A wire network of eight cells at flux 1/2 per square

· 1 2 3
4 5 6 ·
7 7 · ·
8 8 · ·

Equal digits mark the unit squares of one cell, and thin wires follow the cells' outlines. With f = 1/2 flux quanta per square, bound the lowest eigenvalue λ of (−i d/ds − a)², where a is the vector potential along a wire and junctions are Kirchhoff. In a superconductor, λ sets the Little–Parks shift of Tc.

Bounds are rounded outwards (lower ones down, upper ones up). Percentages come from the printed bounds.

From the picture's lower left corner, the junctions are at A(2, 4), B(3, 4), C(1, 3), D(2, 3), E(3, 3), F(0, 2), G(1, 2), H(2, 2), I(0, 1), J(2, 1). A ring of length P whose flux is δ from an integer costs at least (2πδ/P)². Share out each wire's kinetic energy among rings:

cells enclosed | wires | P | flux | level | share | share×level ≥
1 | AC AD CD | 4 | 1/2 | π²/16 | 1/10 | 0.0616
2 | AB AD BE DE | 4 | 1/2 | π²/16 | 1/10 | 0.0616
3 | BE BE′ | 4 | 1/2 | π²/16 | 1/10 | 0.0616
6 | DE DH EH | 4 | 1/2 | π²/16 | 1/10 | 0.0616
4, 7 | CF CG FI GH HJ IJ | 8 | 3/2 | π²/64 | 2/5 | 0.0616
5, 7, 8 | CD CG DH FG FI HJ IJ′ | 10 | 5/2 | π²/100 | 3/5 | 0.0592

No wire's shares may exceed 1 in all, and each wire collects share×level from every ring through it. The phase θ is for later.

wire | cells beside it | ℓ | θ = 2πf∫x dy | share used | cost per probability
AB | 2 | 1 | 0 | 1/10 | 0.0616
AC | 1 | 2 | −π | 1/10 | 0.0616
AD | 1, 2 | 1 | −2π | 1/5 | 0.0616 + 0.0616 = 0.1232
BE | 2, 3 | 1 | −3π | 1/5 | 0.0616 + 0.0616 = 0.1232
BE′ | 3 | 3 | −4π | 1/10 | 0.0616
CD | 1, 5 | 1 | 0 | 7/10 | 0.0616 + 0.0592 = 0.1208
CF | 4 | 2 | 0 | 2/5 | 0.0616
CG | 4, 5 | 1 | −π | 1 | 0.0616 + 0.0592 = 0.1208
DE | 2, 6 | 1 | 0 | 1/5 | 0.0616 + 0.0616 = 0.1232
DH | 5, 6 | 1 | −2π | 7/10 | 0.0616 + 0.0592 = 0.1208
EH | 6 | 2 | −3π | 1/10 | 0.0616
FG | 4, 7 | 1 | 0 | 3/5 | 0.0592
FI | 7 | 1 | 0 | 1 | 0.0616 + 0.0592 = 0.1208
GH | 5, 7 | 1 | 0 | 2/5 | 0.0616
HJ | 7 | 1 | −2π | 1 | 0.0616 + 0.0592 = 0.1208
IJ | 7, 8 | 2 | 0 | 2/5 | 0.0616
IJ′ | 8 | 4 | 2π | 3/5 | 0.0592

The cheapest wire bounds the whole, so λ ≥ 0.0592, set by FG and IJ′. From above, London's trial state has constant modulus. If its phase winds (0, 1, 0, 0, 1, 0, 1, 1) times around the cells, its loop currents 2πj obey Kirchhoff's equations, with lengths as resistances and winding − flux as the source:

4j₁ − j₂ − j₅ = −1/2
−j₁ + 4j₂ − j₃ − j₆ = 1 − 1/2
−j₂ + 4j₃ = −1/2
4j₄ − j₅ − j₇ = −1/2
−j₁ − j₄ + 4j₅ − j₆ − j₇ = 1 − 1/2
−j₂ − j₅ + 4j₆ = −1/2
−j₄ − j₅ + 6j₇ − 2j₈ = 1 − 1
−2j₇ + 6j₈ = 1 − 1

Thus j = (−21, 9, −23, −24, 8, −21, −3, −1)/202, and Σj×(right side) = 53/202. Times 4π², over the total length 26, this gives λ ≤ 0.3984. The windings (0, 1, 1, 0, 1, 0, 1, 1) give the next-lowest value, 0.4623.

Solving on each wire gives an exact count. The levels below k² number Σ⌊kℓ/π⌋ plus the negative pivots of the Hermitian matrix with diagonal Σ cot kℓ and off-diagonals −Σexp(iθ)/sin kℓ.

Here every kℓ is below π, so only the pivots count.

k | pivots, A to J | count
0.344 | 6.80, 4.89, 7.55, 8.95, 5.99, 6.44, 6.30, 7.29, 2.63, 0.00035 | 0
0.3441 | 6.80, 4.89, 7.55, 8.95, 5.99, 6.44, 6.30, 7.29, 2.62, −0.0018 | 1

The count gives 0.118336 ≤ λ ≤ 0.118405. The rings reach 50% of that upper bound, and London's exceeds it by 236%.

The three methods at this and other fields:

flux f | rings' bound, best shares | λ | London's bound | windings
1/20 | 0.0160 | 0.0259 to 0.0260 | 0.0262 | (0, 0, 0, 0, 0, 0, 0, 0)
1/10 | 0.0512 | 0.0991 to 0.0992 | 0.105 | (0, 0, 0, 0, 0, 0, 0, 0)
1/5 | 0.0981 | 0.225 to 0.226 | 0.259 | (0, 0, 0, 0, 0, 0, 1, 0)
3/10 | 0.137 | 0.266 to 0.267 | 0.407 | (0, 1, 0, 0, 0, 0, 1, 1)
2/5 | 0.0712 | 0.165 to 0.166 | 0.383 | (0, 1, 0, 0, 1, 0, 1, 1)
1/2 | 0.0601 | 0.118336 to 0.118405 | 0.399 | (0, 1, 0, 0, 1, 0, 1, 1)